The hyperfine ground state of an organic radical with 17 nuclei

A spin 1/2, S₁, has H = Σ A S₁·I (model values, MHz) with 2 × ¹H (I = 1/2, A = 60), 2 × ¹H (I = 1/2, A = 30), 3 × ¹³C (I = 1/2, A = 6), 4 × ¹⁹F (I = 1/2, A = −12) and 6 × ²H (I = 1, A = −50). Bound the lowest energy E₀.

Bounds are rounded outwards (lower ones down, upper ones up), term by term in the sums for δ and for the coupled state. Errors come from the printed bounds.

E₀ is at least the sum of the minima of H's parts, and for spins a ≤ b a dot product lies between −a(b+1) and ab. Nucleus by nucleus, E₀ ≥ −2×60×(1/2)×(1/2 + 1) − 2×30×(1/2)×(1/2 + 1) − 3×6×(1/2)×(1/2 + 1) − 4×12×(1/2)×(1/2) − 6×50×(1/2)×1 = −310.5.

Call the groups' total spins S₂ to S₆. A star of bonds has no sign problem, so by Perron–Frobenius the ground state has each at its largest size, K = 2×1/2 = 1 for S₂, 2×1/2 = 1 for S₃, 3×1/2 = 3/2 for S₄, 4×1/2 = 2 for S₅ and 6×1 = 6 for S₆. Lieb–Mattis gives its total spin, S = |1 + 1 + 3/2 − 2 − 6 − 1/2| = 5. The collinear state gives E₀ ≤ −(1/2)×(60×1 + 30×1 + 6×3/2 + 12×2 + 50×6) = −211.5, and group by group E₀ ≥ −60×(1/2)×(1 + 1) − 30×(1/2)×(1 + 1) − 6×(1/2)×(3/2 + 1) − 12×(1/2)×2 − 50×(1/2)×6 = −259.5.

Slice the couplings into nested layers, each with one coupling to a sum of spins S(…):
  30 S₁·S₂ ≥ −30×(1/2)×(1 + 1) = −30
  24 S₁·S(2,3) ≥ −24×(1/2)×(2 + 1) = −36
  6 S₁·S(2,3,4) ≥ −6×(1/2)×(7/2 + 1) = −13.5
  −12 S₁·S₅ ≥ −12×(1/2)×2 = −12
  −50 S₁·S₆ ≥ −50×(1/2)×6 = −150
So E₀ ≥ −241.5.

The negative couplings give at least −162, and the positive ones can be treated better. For spin 1/2 and A > 0 the ground state has every group up and the central spin down, mixed with single flip-flops. Its energy is −ΣAK/2 − δ, where the secular equation reads δ = Σ A²K/(2ΣAK + 2δ − A). Here 2ΣAK = 198 and A²K = 60²×1 = 3600, 30²×1 = 900, 6²×3/2 = 54. The right side falls with δ, so upper and lower bounds alternate, starting from half the largest A:
  δ ≤ 30 gives δ ≥ 3600/198 + 900/228 + 54/252 ≥ 18.18 + 3.94 + 0.21 = 22.33
  δ ≥ 22.33 gives δ ≤ 3600/182.66 + 900/212.66 + 54/236.66 ≤ 19.71 + 4.24 + 0.23 = 24.18
  δ ≤ 24.18 gives δ ≥ 3600/186.36 + 900/216.36 + 54/240.36 ≥ 19.317 + 4.159 + 0.224 = 23.7
  δ ≥ 23.7 gives δ ≤ 3600/185.4 + 900/215.4 + 54/239.4 ≤ 19.418 + 4.179 + 0.226 = 23.823
So E₀ ≥ −162 − (198/4 + 23.823) = −235.323.

From above, couple spins of sizes a and b to c (a ⊗ b → c), step by step. In a coupled state Sᵢ acts as gᵢS(X) (projection theorem), with g = 1 at first. Joining X to Y adds the energy G times the product S(X)·S(Y), where G = Σ A gᵢgⱼ over the bonds between them:
  Align S(1,6) to 13/2: g = 1/13 for spin 1/2 and 12/13 for spin 6, inner bonds −50×3 = −150.
  Align S(2,3) to 2: g = 1/2.
  S(1,6) with S(2,3), 13/2 ⊗ 2 → 9/2: product (24.75 − 48.75 − 6)/2 = −15, G = 60×(1/13)×(1/2) + 30×(1/13)×(1/2) = 45/13, energy −675/13; g scales by (48.75 − 15)/24.75 = 15/11 and −4/11.
  S(1,2,3,6) with S₅, 9/2 ⊗ 2 → 13/2: product (48.75 − 24.75 − 6)/2 = 9, G = −12×(15/143) = −180/143, energy −1620/143; g scales by (24.75 + 9)/48.75 = 9/13 and 4/13.
  S(1,2,3,5,6) with S₄, 13/2 ⊗ 3/2 → 5: product (30 − 48.75 − 3.75)/2 = −11.25, G = 6×(135/1859) = 810/1859, energy < −4.90.
So E₀ ≤ −150 − 675/13 − 1620/143 − 4.90 < −218.15, with S = 5.

Diagonalizing 268 states certifies −221.92 ≤ E₀ ≤ −221.91 MHz. Measured from the upper end, and relative to the 10.41 that it gains below the collinear state, the errors are 851% for nuclei, 361% for groups, 188% for layers, 129% for δ and 36% for the coupled state. At total Sᶻ = 5, ⟨Sᶻ⟩ ≈ 0.428 for S₁, −0.811 for S₂, −0.821 for S₃, −1.247 for S₄, 1.929 for S₅ and 5.522 for S₆.